Lower bounds from smaller clusters, for a biexciton with hole masses 3 and 1 and electron mass 10 in a plane

Four point charges move in a continuous plane, with H = Σ pᵢ²/2mᵢ + Σᵢ<ⱼ qᵢqⱼ/rᵢⱼ and ħ = 1. Particles 1 to 4 have charges −1, −1, +1, +1 and masses 10, 10, 3, 1. E is the bottom of the spectrum, at zero total momentum, with identical particles symmetric in space. Labels such as 13 name groups of particles. Bound E by splitting H.

Bounds are rounded outwards (lower ones down, upper ones up). Gaps, and percentages of them, come from the printed numbers.

If H is split into pieces, E is at least the sum of their ground energies. An attraction −g/r with kinetic energy νk²/2, where the momentum k is conjugate to the separation, has the ground energy −2g²/ν. An isolated pair has ν = 1/mᵢ + 1/mⱼ:
attracting pairs | g | ν | energy alone
13, 23 | 1 | 13/30 | −60/13
14, 24 | 1 | 1.1 | −20/11

Drop the repulsions (12, 34) and divide each particle's kinetic energy equally among its attractions. Rounded down, the pairs get ν₁₃ = ν₂₃ = 0.2166; ν₁₄ = ν₂₄ = 0.55, so E ≥ −2[2 × 1/0.2166 + 2 × 1/0.55] ≥ −25.740. Better, particle 1 gives all to 13; 2 gives all to 23; 3 gives 0.5 to 13 and 0.5 to 23; 4 gives 0.5 to 14 and 0.5 to 24. Then ν₁₃ = ν₂₃ = 4/15; ν₁₄ = ν₂₄ = 0.5, and E ≥ −2[2 × 1/(4/15) + 2 × 1/0.5] = −23.000.

At zero total momentum p₁ can be eliminated, and any combination Σcₙpₙ with cⱼ − cᵢ = 1 (and c₁ = 0) is conjugate to the separation of i and j. A semidefinite program picks
k₁₃ = 0.501p₂ + p₃ + 0.309p₄, ν₁₃ = 0.34
k₁₄ = 0.154p₂ + 0.095p₃ + p₄, ν₁₄ = 0.614
k₂₃ = −0.501p₂ + 0.499p₃ − 0.192p₄, ν₂₃ = 0.34
k₂₄ = −0.154p₂ − 0.059p₃ + 0.846p₄, ν₂₄ = 0.614
To three decimals, Σνk² is 0.2p₂² + 0.432p₃² + 1.098p₄² + 0.2p₂·p₃ + 0.2p₂·p₄ + 0.2p₃·p₄, and twice the kinetic energy is 0.2p₂² + 0.433p₃² + 1.1p₄² + 0.2p₂·p₃ + 0.2p₂·p₄ + 0.2p₃·p₄. Unrounded, the latter minus the former is positive semidefinite. So E ≥ −2[2 × 1/0.34 + 2 × 1/0.614] ≥ −18.280.

A triple can also keep part of a repulsion. Each takes a positive part of the kinetic form, which fixes its three ν (rounded here, with their shares of the isolated values; the rest of each is spent in triples that lack that pair). Its energy is at least inf (hφ)/φ for its Hamiltonian h and any φ > 0 (Barta). Here log φ is a polynomial of 255 terms in compactified distances, and Bernstein expansions verify the infimum. With optimized shares:
134 (and likewise 234): potential −0.31/r₁₃ − 0.59/r₁₄ + 0.5/r₃₄, with ν₁₃ = 0.1244 (29%), ν₁₄ = 0.3929 (36%), ν₃₄ = 0.1965 (15%). Its pair 14 alone would have −1.772, and the triple is above −1.7985.
123: potential −0.69/r₁₃ − 0.69/r₂₃ + 0.84/r₁₂, with ν₁₃ = 0.2956 (68%), ν₂₃ = 0.2956 (68%), ν₁₂ = 0.0405 (20%). Its pair 13 alone would have −3.221, and the triple is above −3.5332.
124: potential −0.41/r₁₄ − 0.41/r₂₄ + 0.16/r₁₂, with ν₁₄ = 0.5185 (47%), ν₂₄ = 0.5185 (47%), ν₁₂ = 0.0073 (3.7%). Its pair 14 alone would have −0.6484, and the triple is above −1.3712.
So E ≥ −2 × 1.7985 − 3.5332 − 1.3712 ≥ −8.502.

From above, 200 correlated Gaussians give E ≤ −7.282, in ball arithmetic. Relative to that energy:
pieces | E ≥ | gap | seconds
pairs, equal shares | −25.740 | 253% | –
pairs, tuned shares | −23.000 | 216% | –
pairs, mixed momenta | −18.280 | 151% | 0.02
triples | −8.502 | 17% | 140
Thus −8.502 ≤ E ≤ −7.282, from the row for triples. Triples close 89% of the gap that pairs leave.

The rest is uncertified. The triples' own trial energies add up to −8.405, so up to about 8.0% of their gap comes from bounding them, and the rest from the splitting. With the repulsions dropped, the best triples would give about −17.3. In the Gaussian state the repulsion is 3.23 (12) and 2.51 (34), or 52% of the pairs' gap of 10.998. Each triple's mean in that state exceeds its bound. The last column is the loss, relative to |E|, of the best splitting without that triple and its copies.
triple | mean | excess, over all copies | loss without it
134 (×2) | −1.3815 | 0.8340 | 32%
123 | −3.3433 | 0.1899 | 49%
124 | −1.1758 | 0.1954 | 3.3%

The relaxations' optimal ⟨1/r⟩, beside the Gaussian state's:
pairs | coupling | pairs' optimum | triples' optimum | Gaussians
12 | +1 | dropped | 2.7 | 3.23
13, 23 | −1 | 11.8 | 6.7 | 6.91
14, 24 | −1 | 6.51 | 3.9 | 3.25
34 | +1 | dropped | 1.6 | 2.51